A band-filling lower bound for the Kondo lattice model on the square lattice at n = 1

Spin-½ electrons move on an infinite two-dimensional lattice. Each site i also has a localized spin ½, labelled i′. The bond vectors, in the lattice basis, are (1,0), (0,1). Each site has four bonds.

  H = −Σ_bonds t T_ij + Σ_sites J_K S_i·S_i′,

with T_ij = Σ_σ (c†_iσ c_jσ + h.c.), n_i = n_i↑ + n_i↓ and S_i the spin at i. Here t = 1 and J_K = 0.5. There is n = 1 electron per site, and e is the ground-state energy per site. How well does Pauli's principle for composite fermions bound e?

Bounds are rounded outwards (lower ones down, upper ones up). Gaps and percentages come from the printed numbers.

All sites are equivalent, so a ground state averaged over lattice symmetries and spin rotations has ⟨n_iσ⟩ = 1/2. Let F_i = (S_i′·σ)c_i, with σ the Pauli matrices, and y = S_i·S_i′. Summed over spin, c†F = 2y and F†F = (3/4)n_i − 2y. The mean anticommutators are 1 for c and 3/4 − 2⟨y⟩ for F, with no cross term, and ⟨y⟩ ≥ −3/4 makes the latter at most 9/4. For any μ and λ, H − (μ − 3λ/4)N is a quadratic form in (c, F), and each level ε of the hopping matrix gives it the block [[ε − μ, 0.125 + λ/2], [0.125 + λ/2, λ]]. Since 0 ≤ A†A ≤ {A, A†} for any sum A of these operators, the matching block of occupations lies between 0 and diag(1, 9/4). Its least energy f is the sum of the negative eigenvalues of that diagonal matrix times the form's block. They solve E² − τE + D = 0, with τ the product's trace and D its determinant. With both spins,
  e ≥ μ − 0.75λ + 2 avg f(ε),
where avg is the mean over the levels.

The band is ε = −2 cos k₁ − 2 cos k₂. Let w sum the products of t over the walks of j steps from the origin to each site. By j:
    1: 1 on (−1,0), (0,−1), (0,1), (1,0). Σw² = 4.
    2: 4 on (0,0); 2 on (−1,−1), (−1,1), (1,−1), (1,1); 1 on (−2,0), (0,−2), (0,2), (2,0). Σw² = 36.
    3: 9 on (−1,0), (0,−1), (0,1), (1,0); 3 on (−2,−1), (−2,1), (−1,−2), (−1,2), (1,−2), (1,2), (2,−1), (2,1); 1 on (−3,0), (0,−3), (0,3), (3,0). Σw² = 400.
    4: 36 on (0,0); 24 on 4 sites; 16 on 4 sites; 6 on 4 sites; 4 on 8 sites; 1 on 4 sites. Σw² = 4900.
    5: 100 on 4 sites; 50 on 8 sites; 25 on 4 sites; 10 on 8 sites; 5 on 8 sites; 1 on 4 sites. Σw² = 63504.
    6: 400 on (0,0); 300 on 4 sites; 225 on 4 sites; 120 on 4 sites; 90 on 8 sites; 36 on 4 sites; 20 on 4 sites; 15 on 8 sites; 6 on 8 sites; 1 on 4 sites. Σw² = 853776.
The moment M_j = avg ε^j is (−1)^j w at the start, and M_2j = Σw². So M_2 = 4, M_4 = 36, M_6 = 400 and M_8 = 4900, and odd ones vanish.

A site's |t| add up to 4, so x = ε/4 lies in [−1, 1], and any polynomial p(x) ≤ f there gives a bound. It suffices that p ≤ 0, p ≤ τ and p² − τp + D ≥ 0, which exact root isolation confirms. The mean of x^j is M_j/4^j, shown rounded where it is long.
  μ = 0, λ = 0: τ = ε, D = −9/256, p = −1.967x² + 2x − 0.526, and 0 + 2(−0.526 − 1.967 × 0.25) gives e ≥ −2.0355.
  μ = 0, λ = 0: τ = ε, D = −9/256, p = 1.304x⁴ − 2.926x² + 2x − 0.388, and 0 + 2(−0.388 − 2.926 × 0.25 + 1.304 × 0.14063) gives e ≥ −1.8723.
  μ = 0, λ = 0: τ = ε, D = −9/256, p = −2.511x⁶ + 4.691x⁴ − 4.027x² + 2x − 0.303, and 0 + 2(−0.303 − 4.027 × 0.25 + 4.691 × 0.14063 − 2.511 × 25/256) gives e ≥ −1.7906.
For the last, with each entry rounded from its exact value:
ε | τ | D | roots | f | p
−4 | −4.000 | −0.035 | −4.009, 0.009 | −4.009 | −4.150
−3 | −3.000 | −0.035 | −3.012, 0.012 | −3.012 | −3.031
−2 | −2.000 | −0.035 | −2.017, 0.017 | −2.017 | −2.056
−1 | −1.000 | −0.035 | −1.034, 0.034 | −1.034 | −1.037
0 | 0 | −0.035 | −0.188, 0.188 | −0.188 | −0.303
1 | 1.000 | −0.035 | −0.034, 1.034 | −0.034 | −0.037
2 | 2.000 | −0.035 | −0.017, 2.017 | −0.017 | −0.056
3 | 3.000 | −0.035 | −0.012, 3.012 | −0.012 | −0.031
4 | 4.000 | −0.035 | −0.009, 4.009 | −0.009 | −0.150

Upper bounds come from trial states. Uncorrelated sites, filled at random so as to minimize just the on-site terms, have energy −0.375. A Fermi sea among frozen local spins (hardly any net spin) gives e ≤ −1.6355. Separate strips holding 4/5 of the bonds, in matrix-product states of bond dimension 50, give e ≤ −1.4088. A gap is the distance from a lower bound to −1.6355, relative to the energy −0.375 + 1.6355 = 1.2605 gained over the uncorrelated sites.

Higher degrees use longer walks:
highest degree allowed | μ | λ | lower bound | gap | seconds
2 | 0 | 0 | −2.0355 | 32% | 0.2
4 | 0 | 0 | −1.8723 | 19% | 0.2
6 | 0 | 0 | −1.7906 | 12% | 0.2
8 | −0.03 | 0.02 | −1.7528 | 9.3% | 0.3
12 | −0.02 | 0.02 | −1.7240 | 7.0% | 0.3
16 | −0.02 | 0.01 | −1.7129 | 6.1% | 0.5
24 | −0.02 | 0.01 | −1.7060 | 5.6% | 0.9

Bounding the two parts of H separately gives −1.6374 for the free band (at degree 24) and −0.375 for the on-site term, or −2.0124 together, a gap of 30%. The table's last row closes 81% of that. With λ = 0, which leaves out the identity for F†F, degree 24 gives −1.7120 in place of −1.7060.

Anderson's bound instead spreads one cell of H over equivalent terms of an operator h on the sites 00 01 10 11, numbered from 1, and takes its lowest level over all particle numbers. Sites are named by position, so 10 is the site at (1,0). The best weights round to
  h = −2(T_12 + T_13 + T_24 + T_34)/4 + 0.5(S_1·S_1′ + S_2·S_2′ + S_3·S_3′ + S_4·S_4′)/4.
With 0, 1, 2, … electrons the lowest levels are about 0.00, −1.05, −2.01, −2.07, −2.133, −2.07, −2.01, −1.05, 0.00. The proved minimum gives e ≥ −2.1330.
Below, J_K varies, and new upper bounds are from mean-field states.
J_K | separate parts | degree 24 | cluster | upper bound
0.125 | −1.7312 | −1.6427 | −2.0318 | −1.6223
0.25 | −1.8249 | −1.6578 | −2.0645 | −1.6255
0.5 | −2.0124 | −1.7060 | −2.1330 | −1.6355
1 | −2.3874 | −1.8670 | −2.2842 | −1.6667
2 | −3.1374 | −2.3227 | −2.6531 | −1.7600
The cluster never beats the degree-24 bound here.

Result: −1.7060 ≤ e ≤ −1.6355, a gap of 5.6%. The lower bound comes from band filling at degree 24, by a separate certificate that is not shown.